Heat-bath dynamics of the ferromagnetic Ising chain

Each site of an infinite chain has a spin + or −. A configuration's weight has a factor 9 for each pair of equal neighbours. At rate 1 each site is redrawn given all the others. Bound the generator's gap Δ in equilibrium.

All bounds are rounded outwards (lower ones down, upper ones up). The factor after “at least” comes from the printed bounds, and is rounded down.

Minus the generator is H = Σhᵢ, with projectors hᵢ = 1 − (conditional average over site i). In each context, with a dot for that site, the odds of +:− are
81:1 in +·+
1:1 in +·− −·+
1:81 in −·−

Path coupling gives Δ ≥ κ if a one-site difference between two copies always heals faster, by κ, than it spreads. It spreads to a neighbour at the difference of that neighbour's two flip rates. The worst contexts, one for each net rate:
context | healing rate | spreading rates at offsets −1,1 | net
++·++ | 1 | 20/41, 20/41 | 1/41
So Δ ≥ 1/41.

H² is H plus anticommutators, and only nearby ones can be negative. They obey {hᵢ,hⱼ} ≥ −c(hᵢ + hⱼ), with c the largest canonical correlation below 1 between the two sites, given the rest. The leading cases, one for each nonzero value:
context | joint weights | c²
+··+ | [[81,1], [1,1]] | 80²/(82·2·82·2) = 400/1681
So c ≤ 20/41: H² ≥ (1 − 2c)H gives Δ ≥ 1/41.

The transfer matrix on +, − is [[9,1], [1,9]]. From (x − 8)(x − 10) = 0 its top eigenvalue is 10, with eigenvector (1, 1). So P(++) = 9/20, P(+−) = 1/20, P(−+) = 1/20, P(−−) = 9/20.

Upper bounds. A test function Σₓe^(ikx)uₓ gives Δ ≤ f/S, its Dirichlet form over its variance, per site. Below, [w] is 1 where the string w occurs and 0 elsewhere. For u = spin at k = 0, f sums probability × rate × |change|² over one direction of each move that contributes: +(−→+)+ 1/200 × 81/82 × 4; +(−→+)− 9/200 × 1/2 × 4; −(−→+)+ 9/200 × 1/2 × 4; −(−→+)− 81/200 × 1/82 × 4. S is the Fourier sum of the covariances at all distances, and both come from unrounded values. The best few distinct bounds from each length of string, with k the best multiple of π/2 or π/3 for each u:
u | mean | covariance at distance 0, 1, … | k | S | f | Δ ≤
spin | 0 | 1, 4/5, 16/25 | 0 | 9 | 9/41 | 1/41
[++] | 9/20 | 99/400, 81/400, 81/500 | 0 | 909/400 | 531/8200 | 0.0285
[+−] | 1/20 | 19/400, −1/400, −1/500 | 0 | 9/400 | 81/8200 | 18/41
[+++] | 81/200 | 0.241, 0.200, 0.164 | 0 | 2.28 | 0.0801 | 0.0352
[++−] | 9/200 | 0.0430, −81/40000, −81/40000 | 0 | 747/40000 | 171/20000 | 38/83
[++++] | 729/2000 | 0.232, 0.195, 0.162, 0.133 | 0 | 2.275 | 0.09823 | 0.0432
Optimizing u on 2, 3, 4, 7, 9 sites (2, 4, 8, 64, 256 parameters, 0.6 s) gives Δ ≤ 1/41, 1/41, 1/41, 1/41, 1/41 at k = 0.

Lower bounds. Let εₘ be the least nonzero level of m consecutive terms with the worst fixed boundary. Terms more than 1 apart commute, so their products are ≥ 0, and ‖h‖ ≤ 1. Squaring the block and adding its translates, as Knabe did, then gives Δ ≥ (mεₘ − 1)/(m − 1). A semidefinite program also finds a γ for which H² − γH splits into positive m-term pieces and positive distant products, so Δ ≥ γ.
m | largest matrix | εₘ ≥ | that boundary | Knabe | unknowns in the program | γ | seconds
2 | 4 | 21/41 | +…+ | 1/41 | 4 | 1/41 | 0.01
3 | 8 | 0.3101 | +…+ | none | – | not run | <0.01
4 | 16 | 0.2107 | +…+ | none | – | not run | <0.01
5 | 32 | 0.1550 | +…+ | none | – | not run | <0.01
6 | 64 | 0.1210 | +…+ | none | – | not run | <0.01
7 | 128 | 0.0986 | +…+ | none | – | not run | 0.02
8 | 256 | 0.0832 | +…+ | none | – | not run | 0.1

So Δ = 1/41 exactly. The level ε₈ exceeds Δ by a factor of at least 3.4.